Ising model on the edge-centred cubic lattice, with J₁, J₃ and J₃′

The infinite edge-centred cubic lattice consists of the integer points (x, y, z) with no odd coordinate (type A) or one (type B), with metric R² = x² + y² + z². Each site has a spin σ = ±1, and H = Σ J σᵢσⱼ, counting each pair once, with couplings labelled by symmetry class.

class | R² | example | pairs per site
1 | 1 | (0,0,0) to (1,0,0), A–B | 3/2
3 | 4 | (0,1,0) to (2,1,0), B–B, no site at its midpoint | 3/2
3′ | 4 | (0,0,0) to (2,0,0), A–A | 3/4

Bound the ground-state energy per site, E₀, for (J₁, J₃, J₃′) = (2, 1, 1), (−3, 1, 1) and (−4, 1, −1).

With spatial averages C = ⟨σᵢσⱼ⟩, the energy per site is E = (3/2)J₁C₁ + (3/2)J₃C₃ + (3/4)J₃′C₃′. An inequality that holds in every state of a small cluster can be averaged over all the cluster's symmetry images. That makes it a linear constraint on these moments in any configuration, periodic or not. Below, a, b, c, … are the values on a cluster's sites, in order, and brackets give the classes of their pairs. Each step adds a constraint that the last optimum violates, and minimizes E again. The steps were picked from a wider search, with the final certificate known.

For (2, 1, 1), E = 3C₁ + (3/2)C₃ + (3/4)C₃′. Term by term, E ≥ −21/4 at the moments (C₁, C₃, C₃′) = (−1, −1, −1).
On the straight row a (0,0,0), b (1,0,0), c (2,0,0) [ab, bc in class 1; ac in 3′], ⟨(a+b+c)²⟩ = 3 + 4C₁ + 2C₃′ ≥ 1, as the sum is odd, so L₁ = 1 + 2C₁ + C₃′ ≥ 0. It was −2 at the last optimum; now linear programming gives E ≥ −15/4 at (−1, −1, 1).
On the rectangle a (2,0,0), b (0,0,0), c (0,1,0), d (2,1,0) [bc, da in 1; cd in 3; ab in 3′], one of a = b, b ≠ c, c ≠ d, d ≠ a must fail. Their failure rates obey (1 − C₃′)/2 + 2(1 + C₁)/2 + (1 + C₃)/2 ≥ 1, or L₂ = 2 + 2C₁ + C₃ − C₃′ ≥ 0. It was −2; now E ≥ −3 at (−1/2, −1, 0).
The certificate is E + 3 = (9/8)L₁ + (3/8)L₂ + (9/8)(1 + C₃), in which no term is negative. From above, a search of periodic cells suggests σ = −1 only at (0,0,0), (2,1,0), (1,2,0), (2,0,1), (0,2,1), (1,0,2), (0,1,2), with periods (2,2,2), (2,−2,2), (−2,2,2) (16-site cell). Per cell 18 of 24, 24 of 24 and 6 of 12 pairs are antiparallel, which matches the optimum, so E₀ = −3.
Relative to the ordering energy (a uniformly random configuration’s energy minus this one’s), 3, the gap went 75%, 25%, 0, and dropping one constraint reopens it to 75% (L₁) or 25% (L₂). For general couplings the multipliers are (3J₁ + 3J₃′)/8 on L₁, (3J₁ − 3J₃′)/8 on L₂ and (12J₃ + 3J₃′ − 3J₁)/8 on (1 + C₃). Varying J₃′ alone, the proof holds for −2 ≤ J₃′ ≤ 2. Below −2 the structure is beaten by σ = +1 on type A and σ = −1 on type B, with moments (−1, 1, 1).

For (−3, 1, 1), E = −(9/2)C₁ + (3/2)C₃ + (3/4)C₃′. With L₁ and L₂, E ≥ −27/4 at (1, −1, −1).
On the sites of L₁, (a−b+c)² ≥ 1 gives L₃ = 1 − 2C₁ + C₃′ ≥ 0. It was −2; now E ≥ −21/4 at (1, −1, 1).
On the rectangle a (2,0,0), b (2,1,0), c (0,1,0), d (0,0,0) [ab, cd in 1; bc in 3; da in 3′], one of a = b, b ≠ c, c = d, d = a must fail. Their failure rates obey 2(1 − C₁)/2 + (1 + C₃)/2 + (1 − C₃′)/2 ≥ 1, or L₄ = 2 − 2C₁ + C₃ − C₃′ ≥ 0. It was −2; now E ≥ −15/4 at (1/2, −1, 0).
The certificate is E + 15/4 = (3/2)L₃ + (3/4)L₄ + (3/4)(1 + C₃). Take σ = +1 only at (0,0,0), (1,0,0), (3,0,0), (0,1,0), (0,3,0), (0,0,1), (0,0,3), with periods (2,2,2), (2,−2,2), (−2,2,2) (16-site cell). Per cell 6 of 24, 24 of 24 and 6 of 12 pairs are antiparallel, which matches the optimum, so E₀ = −15/4.
Relative to the ordering energy, 15/4, the gap went 80%, 40%, 0, and dropping one constraint reopens it to 80% (L₃) or 40% (L₄). The simpler choice of σ = +1 everywhere has moments (1, 1, 1), so the certificate's nonzero term is 1 + C₃ = 2, and it lies (3/4)·2 = 3/2 above the lower bound.

For (−4, 1, −1), E = −6C₁ + (3/2)C₃ − (3/4)C₃′. With L₁ to L₄, E ≥ −21/4 at (1, 1, 1).
The certificate is E + 21/4 = (3/4)L₃ + (3/2)L₄ + (3/2)(1 − C₁). Take σ = +1 everywhere. Per cell 0 of 6, 0 of 6 and 0 of 3 pairs are antiparallel, which matches the optimum, so E₀ = −21/4.
Relative to the ordering energy, 21/4, dropping one constraint reopens the gap to 29% (L₃) or 57% (L₄). As C₃′ = 1 + L₃ − 2(1 − C₁), and C₃′ ≤ 1 always, any configuration within ε of E₀ has 1 − (4/3)ε ≤ C₃′ ≤ 1.

The searches whose results were kept took 0.4 s.